How strongly is ⁸⁸Sr²⁺–⁴⁰Ar bound?

Let ρ = r/(2.9 Å) > 0 be the scaled separation in ⁸⁸Sr²⁺–⁴⁰Ar, and u = 1/ρ. At rotational quantum number J, in cm⁻¹,

H = −B d²/dρ² + BJ(J + 1)u² + V, B = 0.07297, V = −6380u⁴ + 12570u⁶ − 61460u⁸ + 93790u¹⁰ − 54420u¹² + 11290u¹⁴.

B belongs to the reduced mass 27.47 daltons. V was fitted to counterpoise-corrected CCSD(T) energies in a diffuse triple-zeta basis from 2.4 to 7.1 Å (rms error 0.2% of the depth), so its coefficients are not the true long-range constants. The rounded numbers define H, whose continuum starts at 0.

Bound the lowest energy E at J = 0, and find the highest J at which H has a negative eigenvalue. All claims are about this model, not about experiment.

Bounds, including the tabulated min U and any figure marked "at least" or "at most", are rounded outwards (lower ones down, upper ones up). The percentages below come from the printed numbers.

V is lowest at u = 0.9932 (r = 2.920 Å), so E ≥ −4613.85. The harmonic quantum there is 152.6. For any W(u), H = B(−d/dρ + W)(d/dρ + W) + U at J = 0, with U = V − 0.07297(W² + u² dW/du), so E ≥ min U. The wall 11290u¹⁴ keeps U bounded below only if W has degree at most 7, with a top coefficient of at most 394 in size. With a constant and one power, the bounds and their slack (the distance to the best upper bound below, −4537.9182) are:

W | min U | slack/zero-point energy (75.9)
250 − 250u | −4597 | 78%
250 − 255u² | −4578 | 53%
249 − 256u³ | −4560 | 29%
231.1 − 239u⁴ | −4546.9 | 12%
161 − 167u⁵ | −4557 | 25%
114 − 119u⁶ | −4565 | 36%
81 − 85u⁷ | −4574 | 48%

The best of these has U ≈ −3897.124 + 1680.689u⁴ + 69.759u⁵ + 12570.000u⁶ − 65628.119u⁸ + 93790.000u¹⁰ − 54420.000u¹² + 11290.000u¹⁴, with minima −3897.12 at u = 0, −4546.85 at u = 0.99 and −4530.55 at u = 1.24. Each row below adds the power for which the search found the highest bound (the time is for its last solution alone):

added | W | min U | slack | time
u⁷ | 249.54 − 271u⁴ + 12.8u⁷ | −4544.0 | 8.0% | 400 ms
u | 101.13837 + 300.2403u − 500.0212u⁴ + 89.326u⁷ | −4537.9262 | 0.011% | 500 ms
u⁶ | 5.41356 + 486.70906u − 763.6442u⁴ + 342.1901u⁶ − 79.9871u⁷ | −4537.9213 | 0.0041% | 100 ms

From above, ρ^1056 exp(−1046.2ρ) has ⟨uⁿ⟩ = 2092.4ⁿ(2112 − n)!/2112!. Its kinetic energy is 37.8343 and ⟨V⟩ = −6163.9391 + 11970.9115 − 57804.7404 + 87283.4391 − 50207.0275 + 10345.6458, so E ≤ −4537.876. With the same exponential, Ritz's method gives −4537.9181 with ρ^1055 to ρ^1058 and −4537.9182 with ρ^1053 to ρ^1062. The dissociation energy of ⁸⁸Sr²⁺–⁴⁰Ar thus lies in [4537.9182, 4537.9213] cm⁻¹, at least 98.3% of the well's depth. The harmonic level, min V plus half the quantum or −4537.55, is too high by at least 0.36.

Rotation unbinds the pair once 0.07297J(J + 1) + U/u² ≥ 0 everywhere. With W = 0, V/u² ≥ −5015.291, which rules out J ≥ 262. With W = 214u − 277u⁴,

U/u² ≈ −3357.3497 − 6380.0000u² + 8731.8821u³ + 12570.0000u⁴ − 67058.9151u⁶ + 93790.0000u⁸ − 54420.0000u¹⁰ + 11290.0000u¹² ≥ −4968.3951,

and 0.07297·261·262 = 4989.83454 rules out J ≥ 261. At J = 260, 60 powers of ρ give an energy of at most −4.23. So the last bound rotational level of ⁸⁸Sr²⁺–⁴⁰Ar has J = 260.

Gaps and ratios use the printed bounds unless stated. Intermediate decimals and uncertified values are each rounded from full precision, but the harmonic level uses the printed min V and quantum. The final lower bound is that of the W with 5 adjustable terms.